Ground-state conditions on ⟨X⟩ for the transverse-field Ising ferromagnet on the diamond-decorated CdSO₄ net, J = (−1, −1, −1, −1), h = 5

Spins 1/2 with Pauli matrices X, Y, Z sit on the infinite CdSO₄ net with every bond replaced by a bonded pair of sites, each joined to both its ends. Its 3D cell has ten sites (A1, A2, B1 to B4, C1 to C4), and B1(−1,0,0) is B1 shifted by (−1,0,0) cells. Each cell's 20 bonds form four symmetry classes:
class 1, J₁ = −1: A1–B1, A1–B1(−1,0,0), A1–B2, A1–B2(−1,0,0), A2–B3, A2–B3(0,1,0), A2–B4, A2–B4(0,1,0) (making one-dimensional strands)
class 2, J₂ = −1: B1–B2, B3–B4 (making dimers)
class 3, J₃ = −1: A1–C1, A1–C2, A1–C3(0,0,1), A1–C4(0,0,1), A2–C1, A2–C2, A2–C3, A2–C4 (making one-dimensional strands)
class 4, J₄ = −1: C1–C2, C3–C4 (making dimers)
H = Σ J ZᵢZⱼ − h Σ Xᵢ counts each bond once, with h = 5. Bound x(B), the mean of ⟨X⟩ over the B sites, from both sides, for every periodic state that has the least energy per site, e.

Bounds and ranges are rounded outwards (lower ends down, upper ends up). Widths and percentages come from the printed numbers.

Let z₁, z₂, z₃, z₄ be the means of ⟨ZZ⟩ over each class and x(A), x(B), x(C) those of ⟨X⟩ over each letter's sites. Then e = −0.8 z₁ − 0.2 z₂ − 0.8 z₃ − 0.2 z₄ − x(A) − 2x(B) − 2x(C). A ground state is stationary, ⟨[H, O]⟩ = 0 for any local O. It is also stable, ⟨P†[H, P]⟩ ≥ 0, as no local operator P can lower its energy (Bratteli–Kishimoto–Robinson). Both conditions are linear in the state, so they survive averaging over symmetries.

Call B1 site 0 and its neighbours A1, A1(1,0,0), B2 sites 1 to 3. Then
  [H, Z₀]/2i = 5Y₀
  [H, Y₀]/2i = −5Z₀ + X₀Z₁ + X₀Z₂ + X₀Z₃
For P = aZ₀ + ibY₀, stability reads a²(5x(B)) + 2ab(5) + b²(5x(B) + 2z₁ + z₂) ≥ 0 for all real a and b. So x(B) > 0 and, since |⟨ZZ⟩| ≤ 1, the determinant gives 5x(B)² + 3x(B) ≥ 5. That alone proves x(B) ≥ 0.744.
Stationarity of Y₀Z₁, with equivalent strings merged, is
  x(B) + 5⟨Y₀Y₁⟩ − 5z₁ + ⟨X₀Z₁Z₂⟩ + ⟨X₀Z₁Z₃⟩ = 0.

Any state bounds e from above. These repeat a unit along the given cell vectors, perhaps with commuting or disjoint gates on top, so that interval arithmetic can evaluate them on the infinite lattice.
optimized unit | repeated by | e ≤
ten unentangled spins | (1,0,0) (0,1,0) (0,0,1) | −5 + 10⁻⁶
ten spins with 20 commuting gates exp(−iθSᶻSᶻ), one a bond, in local axes | (1,0,0) (0,1,0) (0,0,1) | −5.1098
two 10-site clusters | (1,1,0) (1,0,−1) (1,−1,0) | −5.0785
two 10-site clusters joined by four 4-site gates | (1,1,0) (1,−1,0) (0,0,1) | −5.1077

The matrix ⟨P†Q⟩ over any list of operators is positive semidefinite in every state. A ground state averaged over symmetries keeps its energy, so entries can be equated under translations and 32 point operations, and many vanish or coincide by spin symmetries and time reversal. Optimizing over the remaining entries, or moments, is a semidefinite program, whose dual certificate is verified in interval arithmetic. Lists are centred on A1, B1 and C1, with 1 included, and reach is the sum of an operator's sites' distances from the centre, in bonds. This positivity uses X, Y, Z to reach 2 (39+48+48); H's own bond strings to reach 2 (12+5+5); other Pauli strings on bonds to reach 2 (96+40+40); products of spins two steps apart to reach 2 (252+117+117). Stability uses X, Y, Z to reach 1 (27+12+12); bond strings to reach 1 (72+27+27). The equations come from those short products O of two listed operators whose commutator needs no new moment. Each row minimizes and maximizes x(B), and also e where no trial energy is assumed.
row | constraints | moments | equations | x(B) | width, of the possible 2 | e | seconds for x(B)
1 | positivity, and e at most the unentangled state's | 1446 | 0 | 0.848 to 1.000 | 7.6% | ≥ −5.1184 | 7
2 | positivity, and e at most the best trial state's | 1446 | 0 | 0.954 to 0.992 | 1.9% | ≥ −5.1184 | 8
3 | positivity and stationarity, with no trial state | 1446 | 62 | −0.994 to 0.992 | 99% | −5.1183 to 5.0913 | 6
4 | row 3, and stability for P on one site | 1446 | 62 | 0.942 to 0.982 | 2.0% | −5.1183 to −5.0051 | 9
5 | row 3, and stability for sums of one-site operators | 1446 | 62 | 0.970 to 0.981 | 0.55% | −5.1183 to −5.0967 | 10
6 | row 5, with bond strings in those sums | 1446 | 62 | 0.970 to 0.981* | 0.55% | −5.1183 to −5.0967* | 37
7 | row 6 without stationarity | 1446 | 0 | 0.956 to 1.000* | 2.2% | −5.1184 to −5.0922* | 36
8 | row 6, and e at most the best trial state's | 1446 | 62 | 0.970 to 0.981* | 0.55% | ≥ −5.1183 | 37
9 | row 8 with longer lists | 3493 | 326 | 0.970 to 0.981* | 0.55% | ≥ −5.1183 | 66

A * marks a valid bound from a solve that stopped short. A row inherits any bound of a row whose constraints it includes, where that is tighter than its own solve gave. Row 9 takes X, Y, Z to reach 3 (111+66+66); H's own bond strings to reach 4 (20+23+23); products of spins two steps apart to reach 3 (252+225+225) for positivity and X, Y, Z to reach 2 (39+48+48); bond strings to reach 2 (108+45+45) for stability. With no wavefunction at all, the conditions prove e ≤ −5.0967, which beats the unentangled state but not the best one.

The rows' certificates aren't printed. Row 3 gives the best lower bound on e, and a trial state the best upper one. So −5.1183 ≤ e ≤ −5.1098, which is 0.1098 to 0.1183 below the unentangled state's −5. Quantum Monte Carlo on 1440 sites at temperature 1/10 gives an uncertified −5.1167 ± 0.0014.
The result is 0.970 ≤ x(B) ≤ 0.981, from row 5. The unentangled state has 1.000, which is ruled out, and the best trial state has 0.982, which is ruled out. Row 8 also bounds other symmetry-averaged means:
mean | proved range
z₁ | 0.101 to 0.152 (valid, but the solve stopped short)
z₂ | 0.116 to 0.155 (valid, but the solve stopped short)
z₃ | 0.089 to 0.146 (valid, but the solve stopped short)
ZZ on A1–A2 (2 steps apart) | −0.011 to 0.090 (valid, but the solve stopped short)
ZZ on A1–A1(1,0,0) (2 steps apart) | −0.003 to 0.101 (valid, but the solve stopped short)
ZZ on A1–B3 (3 steps apart) | −0.047 to 0.077 (valid, but the solve stopped short)